Intermediate Hamiltonians for the cut-off Coulomb potential in two dimensions

In the continuum in two dimensions, H = −½∇² + V(r) in atomic units, with V(r) = −1/(r + 2). Bound the lowest level E with |m| = 1 and with |m| = 2, by splitting off a solvable Coulomb Hamiltonian H₀ and projecting the rest on N functions. Errors, in brackets, are relative to the binding energy.

Bounds are rounded outwards (lower ones down, upper ones up), and the Sturmians' κ and Z in the safe direction. Errors come from the printed numbers.

Write H = H₀ + W with W > 0. By Cauchy–Schwarz, W ≥ Σ|i⟩(B⁻¹)ᵢⱼ⟨j| for any N functions, where Bᵢⱼ = ⟨i|1/W|j⟩. Bazley takes H₀'s lowest eigenstates, so the levels are bounded below by those of an N×N matrix, but capped at the first level of H₀ that is left out. Ritz's upper bound uses ⟨i|W|j⟩ in place of B⁻¹. Integrals and eigenvalues are enclosed in interval arithmetic, and errors are measured from the middle of a validated node count's interval. The tables give that matrix's lowest eigenvalue, the cap, and the resulting bounds.

For |m| = 1, −0.089140072 < E < −0.089140071, and the next level is between −0.04369 and −0.04368. The base potential −1/r leaves W = 2/(r(2 + r)), with 1/W = r + 0.5r². H₀'s levels begin −2/9, −0.08 and −2/49, and its first two reduced radial functions are r^(3/2) e^(−2r/3) and (1 − 4r/15)r^(3/2) e^(−2r/5). In the first, ⟨1/W⟩ = 69/8 = 8.625, whose inverse 0.115942 replaces ⟨W⟩ ≈ 0.227164. For N = 2, with normalized functions, B ≈ [[8.62500, −6.28741], [−6.28741, 55.8750]] and B⁻¹ ≈ [[0.126302, 0.0142124], [0.0142124, 0.0194964]].
N | matrix's lowest | cap | lower | Ritz | lower, next level
1 | −0.10628 | −0.08 | −0.1063 (19%) | 0.0050 (106%) | −0.0800 (83%)
2 | −0.10092 | −2/49 | −0.1010 (13%) | −0.0843 (5.4%) | −0.0556 (27%)
3 | −0.09978 | −2/81 | −0.0998 (12%) | −0.0851 (4.5%) | −0.0524 (20%)
4 | −0.09932 | −2/121 | −0.0994 (12%) | −0.0853 (4.3%) | −0.0514 (18%)
6 | −0.09894 | −2/225 | −0.0990 (11%) | −0.0855 (4.1%) | −0.0508 (16%)

The deeper base −3.1/r, tuned for N = 6, has the levels −961/450, −0.7688 and −961/2450. In its lowest state, ⟨1/W⟩ ≈ 0.353707, whose inverse 2.82720 replaces ⟨W⟩ ≈ 3.92588. For N = 2, with normalized functions, B ≈ [[0.3537074, −0.1443118], [−0.1443118, 1.167678]] and B⁻¹ ≈ [[2.97732, 0.367964], [0.367964, 0.901877]].
N | matrix's lowest | cap | lower | Ritz | lower, next level
1 | 0.6916 | −0.7688 | −0.769 (763%) | 1.80 (2120%) | −0.769 (1660%)
2 | −0.02342 | −961/2450 | −0.393 (341%) | 0.016 (118%) | −0.393 (800%)
3 | −0.08519 | −961/4050 | −0.238 (167%) | −0.0820 (8.0%) | −0.238 (445%)
4 | −0.0892150 | −961/6050 | −0.1589 (78%) | −0.08892 (0.25%) | −0.159 (264%)
6 | −0.089259 | −961/11250 | −0.08926 (0.13%) | −0.08903 (0.12%) | −0.0855 (96%)
The cap sets the lower bound on E at N = 1, 2, 3 and 4.

Bound Coulomb states are not complete, but the Sturmians Sₙ, which are r^(3/2) e^(−κr) times Laguerre polynomials orthonormal in the weight 1/r, are. With a base −Z/r, they make H₀ + ½κ² diagonal, with entries κ(n + 1.5) − Z for n = 0, 1, …. Projecting W on Sₙ/r then proves E ≥ −½κ² if that diagonal plus B⁻¹ is positive, and no omitted entry is negative. Any Z ≥ 1 keeps W positive, and Z is taken about as large as the omitted entries allow. The Ritz column uses its own κ, at which −½κ² is its result. For N = 1, κ = 0.42255 and Z = 1.05 give the entries −0.416175 and 0.006375, and B⁻¹ ≈ 0.4161797 lifts the first to 4.7×10⁻⁶. For N = 2, κ = 0.422234 and Z = 1.47 give the entries −0.836649, −0.414415 and 0.007819. Then B ≈ [[1.168185648, −0.1738165376], [−0.1738165376, 1.296493991]], and the sum [[0.036802960, 0.11710073], [0.11710073, 0.37259524]] has determinant 2.7×10⁻⁸.
N | κ | Z | lower | Sturmian Ritz | time
1 | 0.42255 | 1.05 | −0.08928 (0.16%) | −0.0808 (9.4%) | 40 ms
2 | 0.422234 | 1.47 | −0.08914078 (0.00079%) | −0.089125 (0.017%) | 0.1 s
From below, two Sturmians beat the best result with six bound states.

For |m| = 2, −0.049871511 < E < −0.049871510, and the next level is between −0.02876 and −0.02875. With the base −1/r, H₀'s levels begin −0.08, −2/49 and −2/81, and its first two reduced radial functions are r^(5/2) e^(−2r/5) and (1 − 4r/35)r^(5/2) e^(−2r/7). In the first, ⟨1/W⟩ = 645/16 = 40.3125, whose inverse 0.0248062 replaces ⟨W⟩ ≈ 0.0433662. For N = 2, with normalized functions, B ≈ [[40.31250, −28.38674], [−28.38674, 172.6875]] and B⁻¹ ≈ [[0.0280535, 0.00461149], [0.00461149, 0.00654885]].
N | matrix's lowest | cap | lower | Ritz | lower, next level
1 | −0.05519 | −2/49 | −0.0552 (11%) | −0.0366 (27%) | −0.0409 (42%)
2 | −0.05308 | −2/81 | −0.0531 (6.5%) | −0.0483 (3.2%) | −0.0332 (15%)
3 | −0.05253 | −2/121 | −0.0526 (5.5%) | −0.0488 (2.1%) | −0.0319 (11%)
4 | −0.05229 | −2/169 | −0.0523 (4.9%) | −0.04896 (1.8%) | −0.0314 (9.2%)
6 | −0.05209 | −2/289 | −0.0521 (4.5%) | −0.04909 (1.6%) | −0.0311 (8.2%)

The deeper base −2.6/r, tuned for N = 6, has the levels −0.5408, −338/1225 and −338/2025. In its lowest state, ⟨1/W⟩ ≈ 1.45007501, whose inverse 0.689619 replaces ⟨W⟩ ≈ 0.865297. For N = 2, with normalized functions, B ≈ [[1.450075, −0.5546356], [−0.5546356, 3.472439]] and B⁻¹ ≈ [[0.734492, 0.117317], [0.117317, 0.306720]].
N | matrix's lowest | cap | lower | Ritz | lower, next level
1 | 0.1488 | −338/1225 | −0.276 (453%) | 0.325 (752%) | −0.276 (860%)
2 | −0.03057 | −338/2025 | −0.167 (235%) | −0.0196 (61%) | −0.167 (481%)
3 | −0.04876 | −338/3025 | −0.1118 (124%) | −0.0479 (4.0%) | −0.1118 (289%)
4 | −0.04986570 | −0.08 | −0.0800 (60%) | −0.049847 (0.049%) | −0.0800 (178%)
6 | −0.04987415 | −338/7225 | −0.0498742 (0.0054%) | −0.0498686 (0.0058%) | −0.0468 (63%)
The cap sets the lower bound on E at N = 1, 2, 3 and 4.

With Sturmians, the entries are κ(n + 2.5) − Z. For N = 1, κ = 0.316 and Z = 1.1 give the entries −0.31 and 0.006, and B⁻¹ ≈ 0.310022 lifts the first to 0.000022. For N = 2, κ = 0.3158247 and Z = 1.42 give the entries −0.63043825, −0.31461355 and 0.00121115. Then B ≈ [[1.565561564, −0.1780157257], [−0.1780157257, 1.642866124]], and the sum [[0.016278353, 0.070076145], [0.070076145, 0.30167200]] has determinant 5.7×10⁻⁸.
N | κ | Z | lower | Sturmian Ritz | time
1 | 0.316 | 1.1 | −0.049928 (0.11%) | −0.0479 (4.0%) | 50 ms
2 | 0.3158247 | 1.42 | −0.0498727 (0.0024%) | −0.049849 (0.045%) | 0.1 s
3 | 0.31582161 | 1.73 | −0.04987165 (0.00028%) | −0.0498695 (0.0040%) | 0.2 s
From below, two Sturmians beat the best result with six bound states.